From DQ towards DQG, one inequality at a time: ClNSi with Si–N–Cl at 120°, (6e, 5o)

The model geometry is linear, with these bond lengths in Å: Si–N 1.57; N–Cl 1.63. From there the angle Si–N–Cl is set to 120°. H is the Coulomb Hamiltonian of 6 electrons in the 5 natural orbitals of a ¹A′ CASSCF/def2-SVP solution, with 16 inner orbitals (13 a′, 3 a″) kept full. This finite model is defined by its integrals in double precision, and its lower bounds say nothing about the continuum.

Orbitals (Cs labels; main atomic weights):
1 (a′): on Si; Si 3s 71%, Si 3p 25%
2 (a′): on N; N 2p 76%, Si 3p 13%
3 (a″): π(Si–N); N 2p 68%, Si 3p 29%
4 (a″): π*(Si–N); Si 3p 63%, N 2p 30%
5 (a′): in-plane π*(Si–N); Si 3p 61%, N 2p 16%, non-valence 19%

The determinant Φ with occupations |22200⟩ lies at −802.4848 hartree. E is H's lowest singlet eigenvalue, in millihartree (mEh) from there, and −E will be called the correlation energy. Starting from the DQ lower bound, how much does each short violated inequality of type G buy?

Energy bounds are rounded outwards (lower ones down, upper ones up). The gaps and percentages that follow come from the printed numbers.

⟨H⟩ is linear in the one- and two-electron density matrices (the moments), so its minimum under conditions that every state obeys is a lower bound, here certified in interval arithmetic. The minimizing moments are called the optimum. With annihilators a, occupations n = a†a and their total N, ⟨B†B⟩ ≥ 0 for any linear combination B of monomials aa (D), a†a† (Q) or a†a (G). The moments are spin-invariant, and obey the sum rules ⟨X(N − 6)⟩ = ⟨XS_z⟩ = 0 for X = 1 or a†a.

Full CI (28 ¹A′ functions) gives a state Ψ with the leading weights |22200⟩ 0.947, |22020⟩ 0.020, |21111⟩ 0.019, |20202⟩ 0.010, |02220⟩ 0.0012, |20022⟩ 0.00072 and occupations 1.995, 1.957, 1.939, 0.065, 0.044. Ψ proves E ≤ −64.50 and is numerically exact, so a lower bound's gap to that is its own slack. DQ gives E ≥ −218.3, a gap of 238% of the correlation energy, and DQG gives E ≥ −67.17 (4.1%, in 0.1 s). Each step below finds a few monomials that expose a violation in the last optimum, imposes the condition on all their combinations (a small block of its matrix), and minimizes again. Progress is given as a share of the way from DQ to DQG. Moments are uncertified, and those of the DQ optimum include the occupations 1.993, 1.801, 1.805, 0.200, 0.200.

Step 1. The optimum violates G on orbitals 2 [on N], 3 [π(Si–N)], 4 [π*(Si–N)] and 5 [in-plane π*(Si–N)]. Take B₁ = a†₄↓a₃↓, B₂ = a†₅↑a₂↑ and B₃ = a†₃↑a₄↑.
rounded mean of | Ψ | DQ
B₁†B₁ = n₃↓(1−n₄↓) = n₃↓ − n₃↓n₄↓ | 0.967 | 0.900
B₂†B₂ = n₂↑(1−n₅↑) = n₂↑ − n₂↑n₅↑ | 0.977 | 0.900
B₃†B₃ = (1−n₃↑)n₄↑ = n₄↑ − n₃↑n₄↑ | 0.030 | 0.097
B₁†B₂ = a†₃↓a₄↓a†₅↑a₂↑ = −a†₃↓a†₅↑a₄↓a₂↑ | 0.013 | 0.002
B₁†B₃ = a†₃↓a₄↓a†₃↑a₄↑ = a†₃↑a†₃↓a₄↓a₄↑ | −0.139 | −0.297
B₂†B₃ = a†₂↑a₅↑a†₃↑a₄↑ = −a†₂↑a†₃↑a₅↑a₄↑ | −0.054 | −0.293
For B = B₁ + B₂ + 3B₃, the last column gives ⟨B†B⟩ = 0.900 + 0.900 + 9×0.097 + 2×0.002 − 6×0.297 − 6×0.293 = −0.863, against 1.082 in Ψ. Then E ≥ −189.7, up by 28.6, and 19% of the way.

Step 2. The optimum violates G on orbitals 4 [π*(Si–N)] and 5 [in-plane π*(Si–N)]. For B = a†₄↑a₅↓, B†B = (1−n₄↑)n₅↓ = n₅↓ − n₄↑n₅↓ has the mean 0.014 in Ψ, but −0.038 in that optimum. Then E ≥ −185.5, up by 4.2, and 22% of the way.

Step 3. The optimum violates G on orbitals 2 [on N], 3 [π(Si–N)], 4 [π*(Si–N)] and 5 [in-plane π*(Si–N)]. Take B₁ = a†₄↓a₃↓, B₂ = a†₃↑a₄↑ and B₃ = a†₂↑a₅↑.
rounded mean of | Ψ | after step 2
B₁†B₁ = n₃↓(1−n₄↓) = n₃↓ − n₃↓n₄↓ | 0.967 | 0.894
B₂†B₂ = (1−n₃↑)n₄↑ = n₄↑ − n₃↑n₄↑ | 0.030 | 0.106
B₃†B₃ = (1−n₂↑)n₅↑ = n₅↑ − n₂↑n₅↑ | 0.020 | 0.097
B₁†B₂ = a†₃↓a₄↓a†₃↑a₄↑ = a†₃↑a†₃↓a₄↓a₄↑ | −0.139 | −0.213
B₁†B₃ = a†₃↓a₄↓a†₂↑a₅↑ = −a†₂↑a†₃↓a₅↑a₄↓ | −0.077 | −0.291
B₂†B₃ = a†₄↑a₃↑a†₂↑a₅↑ = −a†₂↑a†₄↑a₅↑a₃↑ | 0.019 | −0.041
For B = B₁ + 2B₂ + 2B₃, the last column gives ⟨B†B⟩ = 0.894 + 4×0.106 + 4×0.097 − 4×0.213 − 4×0.291 − 8×0.041 = −0.638, against 0.455 in Ψ. Then E ≥ −170.5, up by 15.0, and 32% of the way.

Step 4. The optimum violates G on orbitals 2 [on N], 3 [π(Si–N)], 4 [π*(Si–N)] and 5 [in-plane π*(Si–N)]. Take B₁ = a†₄↑a₂↓ and B₂ = a†₃↑a₅↓.
rounded mean of | Ψ | after step 3
B₁†B₁ = n₂↓(1−n₄↑) = n₂↓ − n₂↓n₄↑ | 0.954 | 0.830
B₂†B₂ = (1−n₃↑)n₅↓ = n₅↓ − n₃↑n₅↓ | 0.007 | 0.025
B₁†B₂ = a†₂↓a₄↑a†₃↑a₅↓ = a†₂↓a†₃↑a₅↓a₄↑ | 0.077 | 0.260
In the last column the cross term's size exceeds the Cauchy–Schwarz limit √(0.830×0.025) = 0.144. For B = B₁ − 3B₂, ⟨B†B⟩ = 0.830 + 9×0.025 − 6×0.260 = −0.505, against 0.555 in Ψ. Then E ≥ −166.9, up by 3.6, and 34% of the way.

Step 5. The optimum violates G on orbitals 2 [on N], 3 [π(Si–N)], 4 [π*(Si–N)] and 5 [in-plane π*(Si–N)]. Take B₁ = a†₅↓a₂↓, B₂ = a†₃↓a₄↓ and B₃ = a†₂↑a₅↑.
rounded mean of | Ψ | after step 4
B₁†B₁ = n₂↓(1−n₅↓) = n₂↓ − n₂↓n₅↓ | 0.977 | 0.915
B₂†B₂ = (1−n₃↓)n₄↓ = n₄↓ − n₃↓n₄↓ | 0.030 | 0.085
B₃†B₃ = (1−n₂↑)n₅↑ = n₅↑ − n₂↑n₅↑ | 0.020 | 0.082
B₁†B₂ = a†₂↓a₅↓a†₃↓a₄↓ = −a†₂↓a†₃↓a₅↓a₄↓ | −0.054 | −0.248
B₁†B₃ = a†₂↓a₅↓a†₂↑a₅↑ = a†₂↑a†₂↓a₅↓a₅↑ | −0.102 | −0.256
B₂†B₃ = a†₄↓a₃↓a†₂↑a₅↑ = −a†₂↑a†₄↓a₅↑a₃↓ | 0.013 | −0.011
For B = B₁ + 2B₂ + 2B₃, the last column gives ⟨B†B⟩ = 0.915 + 4×0.085 + 4×0.082 − 4×0.248 − 4×0.256 − 8×0.011 = −0.521, against 0.657 in Ψ. Then E ≥ −156.4, up by 10.5, and 41% of the way.

Step 6. The optimum violates G on orbitals 4 [π*(Si–N)] and 5 [in-plane π*(Si–N)]. Take B₁ = a†₄↑a₅↓ and B₂ = a†₅↑a₄↓.
rounded mean of | Ψ | after step 5
B₁†B₁ = (1−n₄↑)n₅↓ = n₅↓ − n₄↑n₅↓ | 0.014 | 0.005
B₂†B₂ = n₄↓(1−n₅↑) = n₄↓ − n₄↓n₅↑ | 0.025 | −0.004
B₁†B₂ = a†₅↓a₄↑a†₅↑a₄↓ = −a†₅↑a†₅↓a₄↓a₄↑ | −0.005 | −0.023
The last column's −0.004 for B₂ is already impossible, and the cross term makes it worse. For B = B₁ + B₂, ⟨B†B⟩ = 0.005 − 0.004 − 2×0.023 = −0.045, against 0.029 in Ψ. Then E ≥ −156.0, up by 0.4, and 41% of the way.

Step 7. The optimum violates G on orbitals 2 [on N], 3 [π(Si–N)], 4 [π*(Si–N)] and 5 [in-plane π*(Si–N)]. Take B₁ = a†₄↓a₃↓, B₂ = a†₅↓a₂↓ and B₃ = a†₂↑a₅↑.
rounded mean of | Ψ | after step 6
B₁†B₁ = n₃↓(1−n₄↓) = n₃↓ − n₃↓n₄↓ | 0.967 | 0.923
B₂†B₂ = n₂↓(1−n₅↓) = n₂↓ − n₂↓n₅↓ | 0.977 | 0.917
B₃†B₃ = (1−n₂↑)n₅↑ = n₅↑ − n₂↑n₅↑ | 0.020 | 0.077
B₁†B₂ = a†₃↓a₄↓a†₅↓a₂↓ = −a†₃↓a†₅↓a₄↓a₂↓ | 0.019 | 0.022
B₁†B₃ = a†₃↓a₄↓a†₂↑a₅↑ = −a†₂↑a†₃↓a₅↑a₄↓ | −0.077 | −0.238
B₂†B₃ = a†₂↓a₅↓a†₂↑a₅↑ = a†₂↑a†₂↓a₅↓a₅↑ | −0.102 | −0.214
For B = B₁ + B₂ + 4B₃, the last column gives ⟨B†B⟩ = 0.923 + 0.917 + 16×0.077 + 2×0.022 − 8×0.238 − 8×0.214 = −0.500, against 0.870 in Ψ. Then E ≥ −147.4, up by 8.6, and 47% of the way.

Step 8. The optimum violates G on orbitals 2 [on N], 3 [π(Si–N)] and 4 [π*(Si–N)]. Take B₁ = a†₂↑a₄↓ and B₂ = a†₂↑a₃↓.
rounded mean of | Ψ | after step 7
B₁†B₁ = (1−n₂↑)n₄↓ = n₄↓ − n₂↑n₄↓ | 0.008 | 0.039
B₂†B₂ = (1−n₂↑)n₃↓ = n₃↓ − n₂↑n₃↓ | 0.014 | −0.002
B₁†B₂ = (1 − n₂↑)a†₄↓a₃↓ | 0.002 | 0.042
The last column's −0.002 for B₂ is already impossible, and the cross term makes it worse. For B = B₁ − B₂, ⟨B†B⟩ = 0.039 − 0.002 − 2×0.042 = −0.047, against 0.018 in Ψ. Then E ≥ −145.7, up by 1.7, and 48% of the way.

Step 9. The optimum violates G on orbitals 2 [on N], 3 [π(Si–N)], 4 [π*(Si–N)] and 5 [in-plane π*(Si–N)]. Take B₁ = a†₅↑a₃↓ and B₂ = a†₂↑a₄↓.
rounded mean of | Ψ | after step 8
B₁†B₁ = n₃↓(1−n₅↑) = n₃↓ − n₃↓n₅↑ | 0.955 | 0.893
B₂†B₂ = (1−n₂↑)n₄↓ = n₄↓ − n₂↑n₄↓ | 0.008 | 0.042
B₁†B₂ = a†₃↓a₅↑a†₂↑a₄↓ = a†₂↑a†₃↓a₅↑a₄↓ | 0.077 | 0.219
In the last column the cross term's size exceeds the Cauchy–Schwarz limit √(0.893×0.042) = 0.194. For B = B₁ − 4B₂, ⟨B†B⟩ = 0.893 + 16×0.042 − 8×0.219 = −0.187, against 0.467 in Ψ. Then E ≥ −145.2, up by 0.5, and 48% of the way.

Step 10. The optimum violates G on orbitals 2 [on N], 3 [π(Si–N)], 4 [π*(Si–N)] and 5 [in-plane π*(Si–N)]. Take B₁ = a†₅↑a₂↑, B₂ = a†₅↓a₂↓ and B₃ = a†₃↑a₄↑.
rounded mean of | Ψ | after step 9
B₁†B₁ = n₂↑(1−n₅↑) = n₂↑ − n₂↑n₅↑ | 0.977 | 0.916
B₂†B₂ = n₂↓(1−n₅↓) = n₂↓ − n₂↓n₅↓ | 0.977 | 0.916
B₃†B₃ = (1−n₃↑)n₄↑ = n₄↑ − n₃↑n₄↑ | 0.030 | 0.075
B₁†B₂ = a†₂↑a₅↑a†₅↓a₂↓ = −a†₂↑a†₅↓a₅↑a₂↓ | 0.009 | 0.010
B₁†B₃ = a†₂↑a₅↑a†₃↑a₄↑ = −a†₂↑a†₃↑a₅↑a₄↑ | −0.054 | −0.195
B₂†B₃ = a†₂↓a₅↓a†₃↑a₄↑ = −a†₂↓a†₃↑a₅↓a₄↑ | −0.077 | −0.217
For B = B₁ + B₂ + 4B₃, the last column gives ⟨B†B⟩ = 0.916 + 0.916 + 16×0.075 + 2×0.010 − 8×0.195 − 8×0.217 = −0.244, against 1.404 in Ψ. Then E ≥ −144.3, up by 0.9, and 49% of the way.

Some later steps, taken in the same way:
step | type | the block's lowest eigenvalue | E ≥ | of the way | gap over −E
15 | G | −0.0070 | −139.6 | 52% | 116%
20 | G | −0.0014 | −139.1 | 52% | 116%
25 | G | −0.00020 | −138.9 | 53% | 115%

At step 10, withdrawing the block of step 1, 2, 3, 4, 5, 6, 7, 8, 9 or 10 would cost 4.6, under 0.1, 8.6, 1.3, 8.3, 0.1, 7.1, 0.6, 0.6 or 0.9 mEh. After step 25 the search finds nothing more to add. After step 25, the whole matrix still has an eigenvalue of −0.25 in G.